A lower bound from overlapping impurity models for an acyclic C₁₄H₁₆ cation in the Hubbard model

The neutral parent is C₁₄H₁₆, with the SMILES [CH2]C(=C)C=CC=CC(C=C)=CC([CH2])=C. Its 14 carbons, numbered in that order, have one π orbital each, and the 13 bonds are 1–2–3, 4–5–…–10, 11–12–13, 2–4, 8–11 and 12–14. The Hamiltonian is H = −t Σ hᵢⱼ + U Σ nᵢ↑nᵢ↓, where hᵢⱼ = Σσ (c†ᵢσ cⱼσ + h.c.) hops along a bond. Here t = 1 and U = 2, so energies are in units of t.

We bound E₀, the lowest energy of this finite lattice model with 13 π electrons, by writing H as small impurity models plus free electrons.

Bounds are rounded outwards (lower ones down, upper ones up). Gaps and their percentages come from the printed numbers.

The Hückel levels are ±2.118, ±1.907, ±1.597, ±1.296, ±0.734, ±0.326 and 0 (twice), so 13 free electrons leave an open shell, with one in the two orbitals at 0. The best determinant found, with Sᶻ = 3/2, gives −10.468 and a matrix-product state of bond dimension 320 gives E₀ ≤ −11.205. The difference, 0.737, serves as the correlation energy.

Let P be the spin-summed density matrix of free electrons at a temperature τ. For τ = 0.5, the best of seven tried for single atoms, the chemical potential is −0.16 and the occupations, each rounded from its full value, are 1.96, 1.94, 1.89, 1.81, 1.52, 1.16, 0.84 (×2), 0.55, 0.29, 0.10, 0.06, 0.03 and 0.02. In P, atom i is tied to just one other orbital, its bath fᵢ ∝ Σ Pᵢⱼcⱼ over j ≠ i. Since 2n↑n↓ = (n − 1)² + (n − 1), we take from H, for each atom, the two-orbital piece (nᵢ − 1)² − vΣσ(c†ᵢσfᵢσ + h.c.) + a(nᵢ − 1) + b(Σσ f†ᵢσfᵢσ − 1), with fᵢ normalized. What remains has no interaction, and the lowest energies of all the parts add up to a lower bound, although the fᵢ overlap. A piece's lowest energy is taken over all electron numbers. Below, fᵢ is row i of 100P, rounded and without its smallest entries, for the first of the equivalent atoms; v, a and b are tuned; and the slack is the piece's mean in the symmetry-averaged trial state less its bound.

atoms | fᵢ ∝ | v | a | b | energy ≥ | slack
1, 3 | 56c₂ − 9c₅ + 5c₃ + 3c₄ | 0.21 | 0.56 | 0.1 | −0.1770 | 0.130
2 | 56c₁ + 56c₃ + 46c₄ − 7c₆ | 0.87 | 0.59 | 0.44 | −1.3140 | 0.066
4 | 58c₅ + 46c₂ − 10c₇ + 4c₆ + 3c₁ + 3c₃ | 0.4 | 0.42 | 0.24 | −0.4488 | 0.106
5 | 58c₄ + 55c₆ − 9c₁ − 9c₃ − 8c₈ + 3c₇ | 0.49 | 0.41 | 0.3 | −0.6023 | 0.071
6 | 57c₇ + 55c₅ − 8c₁₁ − 7c₂ − 7c₉ + 4c₄ + 3c₈ | 0.48 | 0.51 | 0.38 | −0.5928 | 0.083
7 | 57c₆ + 49c₈ − 10c₄ − 9c₁₀ − 6c₁₂ + 3c₅ + 3c₁₁ | 0.44 | 0.49 | 0.24 | −0.5227 | 0.087
8 | 51c₁₁ + 49c₇ + 47c₉ − 8c₅ − 8c₁₃ − 8c₁₄ + 3c₆ + 3c₁₀ | 0.56 | 0.42 | 0.27 | −0.7305 | 0.085
9 | 66c₁₀ + 47c₈ − 7c₆ − 6c₁₂ + 3c₁₁ | 0.54 | 0.26 | 0.18 | −0.6913 | 0.051
10 | 66c₉ − 10c₁₁ − 9c₇ + 3c₈ | 0.41 | 0.48 | 0.3 | −0.4699 | 0.042
11 | 51c₈ + 48c₁₂ − 10c₁₀ − 8c₆ + 4c₁₃ + 4c₁₄ + 3c₇ + 3c₉ | 0.32 | 0.47 | 0.2 | −0.3231 | 0.122
12 | 55c₁₃ + 55c₁₄ + 48c₁₁ − 6c₇ − 6c₉ | 0.92 | 0.53 | 0.36 | −1.4112 | 0.069
13, 14 | 55c₁₂ − 8c₈ + 5c₁₄ + 4c₁₁ | 0.2 | 0.56 | 0.1 | −0.1661 | 0.131

The 14 pieces add up to at least −7.7928. H's one-body matrix less theirs has eigenvalues e = −1.748, −1.533, −1.241, −0.995, −0.651, −0.598, −0.597, −0.596, −0.592, −0.589, −0.543, −0.467, −0.194 and 0.213, and the remainder is Σ e(n − 1) over those orbitals, plus (U/2)(13 − 14) = −1. With 13 electrons Σ e(n − 1) is at least −3.998, so E₀ ≥ −1 − 3.998 − 7.7928 = −12.7908. The 14 pieces' slacks add up to 1.304, which is 82% of the 1.5858 between this and the upper bound.

With P unrounded, τ sets how far the baths reach. A piece can also be a bond with its baths (orthogonalized to it and each other), any one-body terms and tuned shares of U. Each bound is found and verified in about 0.2 s for atoms and 1.0 s for bonds, and gaps are shares of the correlation energy.

τ | neighbours' share of Σ Pᵢⱼ², i ≠ j | E₀ ≥ from 14 atoms | gap | E₀ ≥ from 13 bonds | gap
0.1 | 87% | −13.170 | 267% | −11.813 | 82%
0.2 | 91% | −12.926 | 234% | −11.835 | 85%
0.3 | 94% | −12.791 | 215% | −11.830 | 85%
0.5 | 97% | −12.774 | 213% | −11.765 | 76%
0.7 | 99% | −12.844 | 222% | −11.736 | 72%
1 | 99% | −12.930 | 234% | −11.763 | 76%
2 | 99.9% | −13.030 | 248% | −11.845 | 87%

At τ = 0.7, the 15 connected triples with their baths (up to six orbitals, 31 s) give E₀ ≥ −11.476, a gap of 37%. Without baths, the bounds and gaps are −15.957 (645%) for atoms, −14.260 (415%) for bonds, −12.841 (222%) for triples and −11.884 (92%) for connected sets of four. At best, −11.476 ≤ E₀ ≤ −11.205. At other U, the best of those temperatures give:

U | best determinant | E₀ ≤ | τ | E₀ ≥ from atoms | gap | τ | E₀ ≥ from bonds | gap
0.5 | −14.464 | −14.530 | 0.1 | −14.837 | 465% | 0.1 | −14.611 | 123%
1 | −12.992 | −13.250 | 0.2 | −14.031 | 303% | 0.1 | −13.475 | 87%
4 | −6.878 | −8.450 | 1 | −10.860 | 153% | 1 | −9.348 | 57%
8 | −4.230 | −5.790 | 2 | −8.881 | 198% | 1 | −7.209 | 91%